Binary alloy on the lattice of corner-sharing octahedra, with V₁, V₂, W₁ and W₂

The infinite lattice of corner-sharing octahedra consists of the integer points (x, y, z) with exactly one odd coordinate, with metric R² = x² + y² + z². Each site has an occupation n = 0 or 1, and H = Σ V nᵢnⱼ + Σ W nᵢnⱼnₖ, counting each pair once, with couplings labelled by symmetry class. A solute atom has n = 1, and a host atom n = 0. W₁ acts on every image of the equilateral triangle (1,0,0), (0,1,0), (0,0,1) (8/3 per site). W₂ acts on every image of the right triangle (−1,0,0), (1,0,0), (0,1,0) (4 per site).

class | R² | example | pairs per site
1 | 2 | (1,0,0) to (0,1,0) | 4
2 | 4 | (0,1,0) to (2,1,0), ends share 2 class-1 neighbours | 2

Bound the least energy per site E₀ at each concentration θ from 0 to 1, for (V₁, V₂, W₁, W₂) = (6, 3, 3, −1), (8, 3, −3, −1), (3, 2, 1, −1), (4, 2, 1, 1) and (5, −1, 1, 1).

With spatial averages θ = ⟨n⟩, P = ⟨nᵢnⱼ⟩ and T = ⟨nᵢnⱼnₖ⟩, the energy per site is E = 4V₁P₁ + 2V₂P₂ + (8/3)W₁T₁ + 4W₂T₂. An inequality that holds in every state of a small cluster can be averaged over all the cluster's symmetry images. That makes it a linear constraint on these moments in any configuration, periodic or not. Below, a, b, c, … are the values on a cluster's sites, in order, and brackets give the classes of their pairs. Coexisting domains of two structures attain the chord between their points (θ, E). Kanamori's method proves a chord to be E₀ by writing E minus the chord as a sum of nonnegative terms.

For (6, 3, 3, −1), E = 24P₁ + 6P₂ + 8T₁ − 4T₂. A search of periodic cells suggests these structures, with moments (θ, P₁, P₂, T₁, T₂):
I: the pure host; (0, 0, 0, 0, 0); E = 0
II: solute atoms only at (2,1,0), (2,3,0), (0,0,1), (1,2,2), (3,2,2), (0,0,3), with periods (4,0,0), (0,4,0), (0,0,4) (24-site cell, space group Pm-3n); (1/4, 0, 0, 0, 0); E = 0
III: solute atoms only where 2x + z ≡ 0 mod 4 (6-site cell, space group P4₂/mmc); (1/3, 0, 1/6, 0, 0); E = 1
IV: solute atoms only at (0,1,0), (1,2,0), (0,3,0), (0,0,1), (1,2,2), (0,0,3), with periods (2,0,2), (2,0,−2), (0,4,0) (12-site cell, space group P4₂/mcm); (1/2, 1/6, 1/6, 0, 1/6); E = 13/3
V: host atoms only where 2x + z ≡ 0 mod 4 (6-site cell, space group P4₂/mmc); (2/3, 1/3, 1/2, 0, 1/3); E = 29/3
VI: host atoms only at (2,1,0), (2,3,0), (0,0,1), (1,2,2), (3,2,2), (0,0,3), with periods (4,0,0), (0,4,0), (0,0,4) (24-site cell, space group Pm-3n); (3/4, 1/2, 1/2, 1/4, 1/2); E = 15
VII: the pure solute; (1, 1, 1, 1, 1); E = 34

On the right triangle a (−1,0,0), b (1,0,0), c (0,1,0) [ac, bc in class 1; abc in T₂], ⟨ac(1−b) + bc(1−a)⟩ = 2P₁ − 2T₂, so L₁ = P₁ − T₂ ≥ 0.
Chord I–II is exact, as E = 4L₁ + 20P₁ + 6P₂ + 8T₁ ≥ 0.
On the square a (1,0,0), b (0,1,0), c (2,1,0), d (1,2,0) [ab, ac, bd, cd in class 1; ad, bc in 2], the integer N = a+b+c+d has ⟨N⟩ = 4θ and ⟨N²⟩ = 4θ + 8P₁ + 4P₂, so (N−1)(N−2) ≥ 0 gives L₂ = 1 − 4θ + 4P₁ + 2P₂ ≥ 0.
Chord II–III is exact, as E − (12θ − 3) = 4L₁ + 3L₂ + 8P₁ + 8T₁ ≥ 0.
On (1,0,0), (0,1,0), (0,0,1) [all pairs in class 1], (a+b+c−1)(a+b+c−2) ≥ 0 gives L₃ = 1 − 3θ + 3P₁ ≥ 0.
Chord III–IV is exact, as E − (20θ − 17/3) = 4L₁ + 3L₂ + (8/3)L₃ + 8T₁ ≥ 0.
On the sites of L₂, N = a+b+c+d has ⟨N⟩ = 4θ and ⟨N²⟩ = 4θ + 8P₁ + 4P₂, so (N−2)(N−3) ≥ 0 gives L₄ = 3 − 8θ + 4P₁ + 2P₂ ≥ 0.
Chord IV–V is exact, as E − (32θ − 35/3) = 4L₁ + (8/3)L₃ + 3L₄ + 8T₁ ≥ 0.
On (1,0,0), (0,1,0) [in class 1], L₅ = ⟨(1−a)(1−b)⟩ = 1 − 2θ + P₁ ≥ 0.
On (1,0,0), (0,1,0), (0,0,1) [all pairs in class 1; abc in T₁], ⟨a(1−b)(1−c) + b(1−a)(1−c) + c(1−a)(1−b)⟩ = 3θ − 6P₁ + 3T₁, so L₆ = θ − 2P₁ + T₁ ≥ 0.
Chord V–VI is exact, as E − (64θ − 33) = 4L₁ + 3L₄ + 24L₅ + 8L₆ ≥ 0.
On (0,1,0), (2,1,0) [in class 2], L₇ = ⟨(1−a)(1−b)⟩ = 1 − 2θ + P₂ ≥ 0.
Chord VI–VII is exact, as E − (76θ − 42) = 4L₁ + 36L₅ + 8L₆ + 6L₇ ≥ 0.

The formation energies E − 34θ are −17/2 (II), −31/3 (III), −38/3 (IV), −13 (V) and −21/2 (VI). A linear program at fixed θ also bounds E₀, starting from the range that the one-site moment leaves each term alone (Fréchet's inequalities). The table gives its bound at the θ of II, III, IV, V and VI as larger clusters are admitted, and the worst gap there, relative to the 131/27 by which V beats a random arrangement with the same θ, which has E = 392/27.

θ | 1/4 | 1/3 | 1/2 | 2/3 | 3/4 | gap
each term alone (Fréchet) | −1 | −4/3 | −2 | 22/3 | 14 | 131%
plus L on ≤ 3 sites | 0 | 0 | 10/3 | 26/3 | 15 | 21%
plus L on ≤ 4 sites | 0 | 1 | 13/3 | 29/3 | 15 | 0

For (8, 3, −3, −1), E = 32P₁ + 6P₂ − 8T₁ − 4T₂. The candidates are:
I: θ = 0, E = 0
II: θ = 1/4, E = 0
III: θ = 1/3, E = 1
VIII: solute atoms only at (1,0,0), (3,0,0), (0,1,0), (0,3,0), (0,0,1), (0,0,3), with periods (2,2,2), (2,−2,2), (−2,2,2) (12-site cell, space group Im-3m); (1/2, 1/4, 0, 1/4, 1/4); E = 5
VI: θ = 3/4, E = 15
VII: θ = 1, E = 26

On the sites of L₆, ⟨ab(1−c) + ac(1−b) + bc(1−a)⟩ = 3P₁ − 3T₁, so L₈ = P₁ − T₁ ≥ 0.
Chord I–II is exact, as E = 4L₁ + 8L₈ + 20P₁ + 6P₂ ≥ 0.
Chord II–III is exact, as E − (12θ − 3) = 4L₁ + 3L₂ + 8L₈ + 8P₁ ≥ 0.
On the sites of L₆, L₉ = ⟨(1−a)(1−b)(1−c)⟩ = 1 − 3θ + 3P₁ − T₁ ≥ 0.
Chord III–VIII is exact, as E − (24θ − 7) = 4L₁ + 3L₂ + 4L₈ + 4L₉ ≥ 0.
Chord VIII–VI is exact, as E − (40θ − 15) = 4L₁ + L₄ + 4L₇ + 8L₉ ≥ 0.
Chord VI–VII is exact, as E − (44θ − 18) = 4L₁ + 4L₅ + 6L₇ + 8L₉ ≥ 0.
The formation energies E − 26θ are −13/2 (II), −23/3 (III), −8 (VIII) and −9/2 (VI). At θ = 1/2 the linear program's bound, with Fréchet's inequalities always kept, drops from 5 to 4 without L₁ and 13/3 without L₉. No other single L matters there.

For (3, 2, 1, −1), E = 12P₁ + 4P₂ + (8/3)T₁ − 4T₂. The candidates are:
I: θ = 0, E = 0
II: θ = 1/4, E = 0
IV: θ = 1/2, E = 2
V: θ = 2/3, E = 14/3
VI: θ = 3/4, E = 20/3
VII: θ = 1, E = 44/3

Chord I–II is exact, as E = 4L₁ + 8P₁ + 4P₂ + (8/3)T₁ ≥ 0.
Chord II–IV is exact, as E − (8θ − 2) = 4L₁ + 2L₂ + (8/3)T₁ ≥ 0.
Chord IV–V is exact, as E − (16θ − 6) = 4L₁ + 2L₄ + (8/3)T₁ ≥ 0.
Chord V–VI is exact, as E − (24θ − 34/3) = 4L₁ + 2L₄ + (16/3)L₅ + (8/3)L₆ ≥ 0.
Chord VI–VII is exact, as E − (32θ − 52/3) = 4L₁ + (40/3)L₅ + (8/3)L₆ + 4L₇ ≥ 0.
The formation energies E − (44/3)θ are −11/3 (II), −16/3 (IV), −46/9 (V) and −13/3 (VI). At θ = 2/3 the linear program's bound drops from 14/3 to 10/3 without L₁ and 4 without L₄. No other single L matters there.

For (4, 2, 1, 1), E = 16P₁ + 4P₂ + (8/3)T₁ + 4T₂. The candidates are:
I: θ = 0, E = 0
II: θ = 1/4, E = 0
III: θ = 1/3, E = 2/3
IX: solute atoms only at (0,1,0), (1,2,0), (0,0,1), (1,2,2), (0,3,2), (0,0,3), with periods (2,0,2), (2,0,−2), (0,4,0) (12-site cell, space group P4₂/nnm); (1/2, 1/6, 1/6, 0, 1/12); E = 11/3
V: θ = 2/3, E = 26/3
X: host atoms only at (0,0,−1), (2,1,0), (0,3,0), (0,0,1), (1,2,2), (3,2,2), with periods (4,0,0), (2,4,0), (2,0,4) (24-site cell, space group I4/mcm); (3/4, 1/2, 1/2, 1/4, 5/12); E = 37/3
XI: host atoms only at (0,1,0), with periods (2,2,0), (2,0,2), (0,2,2) (6-site cell, space group I4/mmm); (5/6, 2/3, 2/3, 1/2, 1/2); E = 50/3
VII: θ = 1, E = 80/3

Chord I–II is exact, as E = 16P₁ + 4P₂ + (8/3)T₁ + 4T₂ ≥ 0.
Chord II–III is exact, as E − (8θ − 2) = 2L₂ + 8P₁ + (8/3)T₁ + 4T₂ ≥ 0.
On a (0,−1,0), b (−1,0,0), c (1,0,0), d (0,1,0), e (0,0,1), add these lines, whose means follow the arrows:
  −(a + b + c + d) − 2e → −6θ
  ae + be + ce + de → 4P₁
  abc + abd + acd + bcd → 4T₂
Over 2⁵ states the least sum is −2, so L₁₀ = 1 − 3θ + 2P₁ + 2T₂ ≥ 0.
Chord III–IX is exact, as E − (18θ − 16/3) = 2L₂ + (4/3)L₃ + 2L₁₀ + (8/3)T₁ ≥ 0.
On the sites of L₁₀, add:
  e → θ
  −(ae + be + ce + de) → −4P₁
  abe + ace + bde + cde → 4T₁
  ade + bce → 2T₂
Over 2⁵ states the least sum is 0, so L₁₁ = θ − 4P₁ + 4T₁ + 2T₂ ≥ 0.
Chord IX–V is exact, as E − (30θ − 34/3) = 2L₄ + (16/3)L₉ + 2L₁₁ ≥ 0.
On the regular octahedron a (0,0,−1), b (0,−1,0), c (−1,0,0), d (1,0,0), e (0,1,0), f (0,0,1), add:
  8(a + b + c + d + e + f) → 48θ
  −10(ab + ac + ad + ae + bc + bd + bf + ce + cf + de + df + ef) → −120P₁
  7(abc + abd + ace + ade + bcf + bdf + cef + def) → 56T₁
  2(abe + abf + acd + acf + adf + aef + bcd + bce + bde + bef + cde + cdf) → 24T₂
Over 2⁶ states the least sum is 0, so L₁₂ = 6θ − 15P₁ + 7T₁ + 3T₂ ≥ 0.
Chord V–X is exact, as E − (44θ − 62/3) = 2L₄ + 8L₅ + (20/3)L₉ + (4/3)L₁₂ ≥ 0.
Chord X–XI is exact, as E − (52θ − 80/3) = 16L₅ + 4L₇ + (20/3)L₉ + (4/3)L₁₂ ≥ 0.
On the sites of L₁, L₁₃ = ⟨c(1−a)(1−b)⟩ = θ − 2P₁ + T₂ ≥ 0.
Chord XI–VII is exact, as E − (60θ − 100/3) = (88/3)L₅ + (8/3)L₆ + 4L₇ + 4L₁₃ ≥ 0.
The formation energies E − (80/3)θ are −20/3 (II), −74/9 (III), −29/3 (IX), −82/9 (V), −23/3 (X) and −50/9 (XI). At θ = 2/3 the linear program's bound drops from 26/3 to 8 without L₄ and 74/9 without L₉. No other single L matters there.

For (5, −1, 1, 1), E = 20P₁ − 2P₂ + (8/3)T₁ + 4T₂. The candidates are:
I: θ = 0, E = 0
XII: solute atoms only where z ≡ 1 mod 2 (3-site cell, space group P4/mmm); (1/3, 0, 1/3, 0, 0); E = −2/3
XIII: solute atoms only at (0,1,0), (0,0,1), (0,1,2), with periods (2,0,0), (0,2,0), (0,0,4) (6-site cell, space group Pmmm); (1/2, 1/6, 1/2, 0, 1/12); E = 8/3
XIV: host atoms only where x ≡ 1 mod 2 (3-site cell, space group P4/mmm); (2/3, 1/3, 2/3, 0, 1/3); E = 20/3
XV: host atoms only where z ≡ 1 mod 4 (6-site cell, space group P4/mmm); (5/6, 2/3, 5/6, 1/2, 1/2); E = 15
VII: θ = 1, E = 74/3

On the sites of L₇, L₁₄ = ⟨b(1−a)⟩ = θ − P₂ ≥ 0.
Chord I–XII is exact, as E + 2θ = 2L₁₄ + 20P₁ + (8/3)T₁ + 4T₂ ≥ 0.
Chord XII–XIII is exact, as E − (20θ − 22/3) = (16/3)L₃ + 2L₁₀ + 2L₁₄ + (8/3)T₁ ≥ 0.
Chord XIII–XIV is exact, as E − (24θ − 28/3) = 4L₃ + (16/3)L₉ + 2L₁₁ + 2L₁₄ ≥ 0.
Chord XIV–XV is exact, as E − (50θ − 80/3) = 20L₅ + (20/3)L₉ + (4/3)L₁₂ + 2L₁₄ ≥ 0.
Chord XV–VII is exact, as E − (58θ − 100/3) = (100/3)L₅ + (8/3)L₆ + 4L₁₃ + 2L₁₄ ≥ 0.
The formation energies E − (74/3)θ are −80/9 (XII), −29/3 (XIII), −88/9 (XIV) and −50/9 (XV). At θ = 2/3 the linear program's bound drops from 20/3 to 56/9 without L₉. No other single L matters there.

The searches whose results were kept took 1 s.